Weighted clusters for the spin-1/2 Heisenberg model on the Cairo pentagonal lattice, J = (−0.3, 1)

Spins 1/2 sit on the infinite Cairo pentagonal lattice (the dual of the tiling 3².4.3.4). Its 2D cell has six sites (A1, A2, B1 to B4), and B2(0,−1) is B2 shifted by (0,−1) cells. Each cell's ten bonds form two symmetry classes:
class 1, J₁ = −0.3: A1–B1, A1–B2(0,−1), A1–B3, A1–B4, A2–B1(1,0), A2–B2, A2–B3, A2–B4(1,1) (making a connected net)
class 2, J₂ = 1: B1–B2, B3–B4(1,0) (making dimers)
H = Σ J Sᵢ·Sⱼ counts each bond once, with ħ = 1. Bound the ground-state energy per site, e.

Bounds are rounded outwards (lower ones down, upper ones up), and a tiny safety margin can shift even round values. Gaps and percentages come from the printed numbers.

Let c₁, c₂ be the means of ⟨S·S⟩ over each class. Then e = −0.4 c₁ + (1/3)c₂. Adding angular momenta shows −c₁ ≥ −1/4 on a bond and c₂ ≥ −3/4 on a bond. Multiplying by 0.4 and 1/3 and summing gives e ≥ −0.3500.

Any state bounds e from above. These repeat a unit along the given cell vectors, perhaps with commuting or disjoint gates on top, so that interval arithmetic can evaluate them on the infinite lattice.
optimized unit | repeated by | e ≤
twelve unentangled spins | (1,1) (1,−1) | −0.1540
twelve spins with 20 commuting gates exp(−iθSᶻSᶻ), one a bond, in local axes | (1,1) (1,−1) | −0.2665
one 12-site cluster | (1,1) (1,−1) | −0.2695
two 12-site clusters joined by six 4-site gates | (2,0) (0,2) | −0.2725

For Anderson's cluster bound, spread one cell's total couplings, −2.4 for c₁ and 2 for c₂, over the matching terms in a cluster, to make an operator W. Averaged over its symmetry copies, ⟨W⟩ = 6e in the ground state, so e ≥ λ/6 for its lowest eigenvalue λ. The weights can be tuned, and other terms added with weights that cancel over equivalent places, since neither changes that average. These are six of 49 clusters tried with tuned weights, each the best trade-off of bound and simplicity in its size range, except III, picked as a weaker contrast:
I, B1 with two of its three neighbours and two further sites: B1, A1, A2(−1,0), B4, B3(−1,0)
II, B1 with its three neighbours and four further sites: B1, B2, A1, A2(−1,0), B4, B3(−1,0), A1(−1,0), A2(−1,−1)
III, a class-2 bond with its four neighbours and two further sites: B1, B2, A1, A2, A1(0,1), A2(−1,0), B3, B4(0,1)
IV, a class-2 bond with its four neighbours and four further sites: B1, B2, A1, A2, A1(0,1), A2(−1,0), B3, B4(0,1), B4(1,0), B3(−1,1)
V, A1 with its four neighbours and eight further sites: A1, B1, B3, B4, B2(0,−1), B2, B1(0,−1), B3(−1,0), B4(1,0), A2, A2(−1,0), A2(0,−1), A2(−1,−1)
VI, a class-2 bond with its four neighbours and ten further sites: B1, B2, A1, A2, A1(0,1), A2(−1,0), B4, B3(−1,0), B3(0,1), B4(1,1), A1(−1,0), A2(0,1), A1(1,1), A2(−1,−1), B1(1,1), B2(−1,−1)

The table has certified lower bounds on e, with the number of free weights in brackets. The gap is from a row's best bound to the best trial state's energy, relative to that energy's magnitude, 0.2725.
cluster | sites | bonds by class | equal weights | tuned weights | added pair terms | added four-site terms | gap | seconds
I | 5 | 4+1 | −0.3065 | −0.2869 (1) | none free | none free | 5.3% | <0.1
II | 8 | 6+2 | −0.2865 | −0.2812 (3) | −0.2811 (7) | −0.2811 (19) | 3.2% | 0.2
III | 8 | 8+1 | −0.3038 | −0.2854 (1) | −0.2811 (2) | none free | 3.2% | 0.2
IV | 10 | 8+3 | −0.2832 | −0.2809 (2) | −0.2807 (4) | −0.2807 (6) | 3.0% | 0.4
V | 13 | 12+4 | −0.2801 | −0.2788 (2) | −0.2786 (6) | not run | 2.2% | 2
VI | 16 | 16+3 | −0.2891 | −0.2788 (4) | −0.2772 (12) | not run | 1.7% | 26
On VI, tuned weights close 62% of the gap from −0.2891 and added pair terms 9.6%.

Number the sites of V from 1 to 13. Each row's terms share its weight evenly.
for | terms | equal weight | mean in a ground state of that W | tuned weight
c₁ | 1–2, 1–3, 1–4, 1–5 | −0.8 | 0.093 | −1.1
c₁ | 2–11, 3–10, 4–13, 5–12 | −0.8 | 0.136 | −0.7
c₁ | 6–10, 7–13, 8–11, 9–12 | −0.8 | 0.141 | −0.6
c₂ | 2–6, 3–9, 4–8, 5–7 | 2 | −0.692 | 2
Equal weights let c₁ be 0.093 on 1–2 but 0.141 on the equivalent 6–10. Tuning gives these two terms the weights −0.28 and −0.15, and both means become 0.118 in a mixture of the tuned W's lowest states. For total Sᶻ = 1/2, 3/2, 5/2, 7/2, 9/2, W's lowest levels are −1.6724, −1.6647, −1.6427, −1.2677, −0.8841, and no other sector goes below the least of them. With these rounded weights, interval Cholesky factorization proves W ≥ −1.6725, so e ≥ −0.2788.

That optimum still tells apart operators that the lattice makes equivalent. Added terms equalize the set below, the best of up to four tried, using two of the four further free weights.
added terms | mean beforehand | weight
S·S on 1–6, 1–7, 1–8, 1–9 | −0.138 | −0.1
S·S on 2–10, 3–12, 4–11, 5–13 | −0.138 | 0.3
S·S on 6–11, 7–12, 8–13, 9–10 | −0.146 | −0.2
The four earlier weights are now −1.3, −0.9, −0.2, 2. With this rounding, W ≥ −1.6715, so e ≥ −0.2786, a gain of 0.0002.

The best lower bound is the table's entry for VI with added pair terms, whose certificate isn't printed. So −0.2772 ≤ e ≤ −0.2725, which is 0.1185 to 0.1232 below the unentangled state's −0.1540. Diagonalizing 18 sites with periods (1,1) (1,−2) gives an uncertified −0.2727.
uncertified mean | optimum of cluster VI | best trial state | difference × coefficient in e
c₁ | 0.1134 | 0.0957 | 0.0071
c₂ | −0.6953 | −0.7028 | −0.0025
The last column adds up to 0.0046, which differs from cluster VI's gap of 0.0047 owing to rounding.

Retuning cluster V, without added terms, at other values of J₁ gives these bounds, beside its uncertified means:
J₁ | e ≥ | c₁ | c₂
−0.9 | −0.3965 | 0.17 | −0.59
−0.7 | −0.3538 | 0.16 | −0.63
−0.5 | −0.3139 | 0.14 | −0.66
−0.1 | −0.2541 | 0.06 | −0.74
0.1 | −0.2549 | −0.08 | −0.73
0.5 | −0.3575 | −0.27 | −0.54
Used as a trial state at another J₁, the original ground state has energy e + ((4/3)c₁)(J₁ + 0.3), which can't be below that row's bound. Since e ≤ −0.2725, J₁ = −0.1 gives c₁ ≥ (−0.2541 + 0.2725)/(4/15) ≥ 0.069 and J₁ = −0.7 gives c₁ ≤ (−0.3538 + 0.2725)/(−8/15) ≤ 0.153.